Pairing of 57 active spin-½ atoms in shells of a 2:1 oblate trap: quasi-spin bounds

Above one frozen level, the model keeps six levels at ε = 0, 1, 2, 3, 4, 5 (in model units), with room for 2, 4, 6, 9, 12, 16 time-reversed pairs. Of the 57 spin-½ atoms, one in level 2 stays unpaired (seniority 1), and its fixed energy 1 is left out. With p_j pairs in level j, and S₊ = Σ S_j₊ creating a pair in any state,
H = 2 p₂ + 4 p₃ + 6 p₄ + 8 p₅ + 10 p₆ − G S₊S₋, G = 0.25.
Bound the lowest energy E in this sector.

Bounds are rounded outwards (lower ones down, upper ones up), and the terms that go into them to the safe side. Gaps come from the printed numbers, unless stated otherwise.

Blocking leaves Ω = 2, 3, 6, 9, 12, 16 places for 28 pairs. The levels are quasi-spins 1, 3/2, 3, 9/2, 6, 8, with S_j₊S_j₋ = p_j(Ω_j − p_j + 1). The Fermi sea p = (2, 3, 6, 9, 8, 0) gives E ≤ 148 − 0.25·(2·1 + 3·1 + 6·1 + 9·1 + 8·5) = 133. The total quasi-spin is ≤ 24, so its Casimir gives S₊S₋ ≤ 28·21 = 588 and E ≥ 148 − 0.25·588 = 1. The state φ that attains 588 fills each level to 7/12, and has energy (7/12)·340 − 147 ≤ 51.4.

Schur complement. The state φ draws 28 of 48 places without replacement, so its energy variance is (28·20/47)·[2800/48 − (340/48)²] ≤ 97.23. Orthogonal to φ the quasi-spin is ≤ 23, so S₊S₋ ≤ 27·20 and H ≥ 148 − 0.25·540 = 13. With φ's energy rounded down, the lower root of (51.33 − E)(13 − E) = 97.23 gives E ≥ 10.6.

Pair vibrations (RPA). Close the lowest five levels, with 32 pairs and energy 180. Let b = S_j₋/√Ω_j above and S_j₊/√Ω_j below. Then b†b is at most the number of excitations and [b, b†] ≤ 1, so Bogoliubov's sum of squares for true bosons, if stable, still bounds H from below. Give the bosons the coupling 0.03, and bound the other 0.22 of G by the Casimir. The modes solve
2/z + 3/(z − 2) + 6/(z − 4) + 9/(z − 6) + 12/(z − 8) + 16/(10 − z) = 1/0.03.
At z = 8.82 the left side is at most 0.23 + 0.44 + 1.25 + 3.20 + 14.64 + 13.56 < 1/0.03, so this chemical potential is stable, and the roots below that are ≤ 0.06, 2.08, 4.17, 6.28 and 8.82. Their shifts from the closed levels give the zero-point energy, and the four missing pairs count at the chemical potential, so E ≥ 180 − 4·8.82 − (0.06 − 0) − (2.08 − 2) − (4.17 − 4) − (6.28 − 6) − (8.82 − 8) − 0.22·588 ≥ 13.9.

Two-level pieces. Write H as a sum of five pieces, each with one step of the spectrum and a share of G, so that E is at least the sum of their minima. With q pairs above level k, a piece is tridiagonal in q, for two quasi-spins that Perron–Frobenius makes maximal.
k | piece | quasi-spins | q | lowest ≥
1 | 2 q − 0.0025 S₊S₋ | 1, 23 | 26 to 28 | 50.62
2 | 2 q − 0.0325 S₊S₋ | 5/2, 43/2 | 23 to 28 | 29.01
3 | 2 q − 0.06 S₊S₋ | 11/2, 37/2 | 17 to 28 | 5.24
4 | 2 q − 0.0775 S₊S₋ | 10, 14 | 8 to 28 | −15.96
5 | 2 q − 0.0775 S₊S₋ | 16, 8 | 0 to 16 | −29.82
Piece 1 has diagonal (50.63, 52.645, 54.67) and off-diagonal −0.0025·(√1080, √1064). Shifted by −50.62, its pivots are 0.0100, 1.35, 4.0 > 0.
Piece 2 has diagonal (30.14, 32.14, 34.27, 36.53, 38.92, 41.44) and off-diagonal −0.0325·(√2400, √3800, √4212, √3672, √2240). Shifted by −29.01, its pivots are 1.13, 0.887, 0.733, 1.45, 7.24, 12 > 0.
Summing all five, E ≥ 39.09.

Barta. No off-diagonal element of H is positive, so E is at least the least local energy Hψ/ψ of any ψ > 0. With the amplitude Π x_j^p_j on each placement of the 28 pairs, Hψ/ψ = Σ 2ε_j p_j − G[28 + (Σ p_j/x_j)(Σ (Ω_j − p_j) x_j)]. For x = 1, 0.899, 0.8, 0.688, 0.591, 0.488, the five lowest of the 8,575 fillings p and the highest are
(2, 3, 6, 9, 8, 0): 148 − 0.25·(28 + 39.455·10.172) ≥ 40.66
(2, 3, 6, 9, 0, 8): 164 − 0.25·(28 + 42.312·10.996) ≥ 40.68
(2, 3, 6, 9, 7, 1): 150 − 0.25·(28 + 39.812·10.275) ≥ 40.73
(2, 3, 6, 9, 1, 7): 162 − 0.25·(28 + 41.955·10.893) ≥ 40.74
(2, 3, 6, 1, 0, 16): 196 − 0.25·(28 + 47.078·12.596) ≥ 40.75
(0, 0, 4, 9, 12, 3): 196 − 0.25·(28 + 44.534·12.641) ≥ 48.26
So E ≥ 40.66.

The projected BCS state (S₁₊ + 0.87 S₂₊ + 0.75 S₃₊ + 0.64 S₄₊ + 0.54 S₅₊ + 0.45 S₆₊)²⁸|blocked⟩/28! has a squared norm of about 2.72, the t²⁸ coefficient of (1 + t)² (1 + 0.7569 t)³ (1 + 0.5625 t)⁶ (1 + 0.4096 t)⁹ (1 + 0.2916 t)¹² (1 + 0.2025 t)¹⁶. It has ⟨p⟩ ≈ 1.63, 2.30, 4.26, 5.75, 6.66, 7.40 and, from unrounded values, Σ 2ε_j⟨p_j⟩ ≤ 183.4246 and ⟨S₊S₋⟩ ≥ 559.069, so E ≤ 183.4246 − 0.25·559.069 ≤ 43.658. Barta's least and greatest local energies Hψ/ψ for a converged ψ > 0 (8,575 components, 0.3 s) give 43.653 ≤ E ≤ 43.654, with ⟨p⟩ ≈ 1.63, 2.31, 4.26, 5.73, 6.64, 7.44. That upper bound is a gain of 89.346 on the sea, of which this projected state misses 0.0045%.

The column G = 0.25 gives the gap from each lower bound above to 43.654, as a share of that gain. The other two use their own gains, and retuned, unrounded bounds.
method | G = 0.0625 | G = 0.25 | G = 1 | time
Casimir | 393% | 48% | 10% | <1 ms
Schur | 378% | 37% | 1.9% | <1 ms
bosons | 199% | 33% | 7.4% | 0.2 s
two-level pieces | 78% | 5.1% | 0.31% | 0.2 s
Barta | 64% | 3.4% | 0.20% | 0.1 s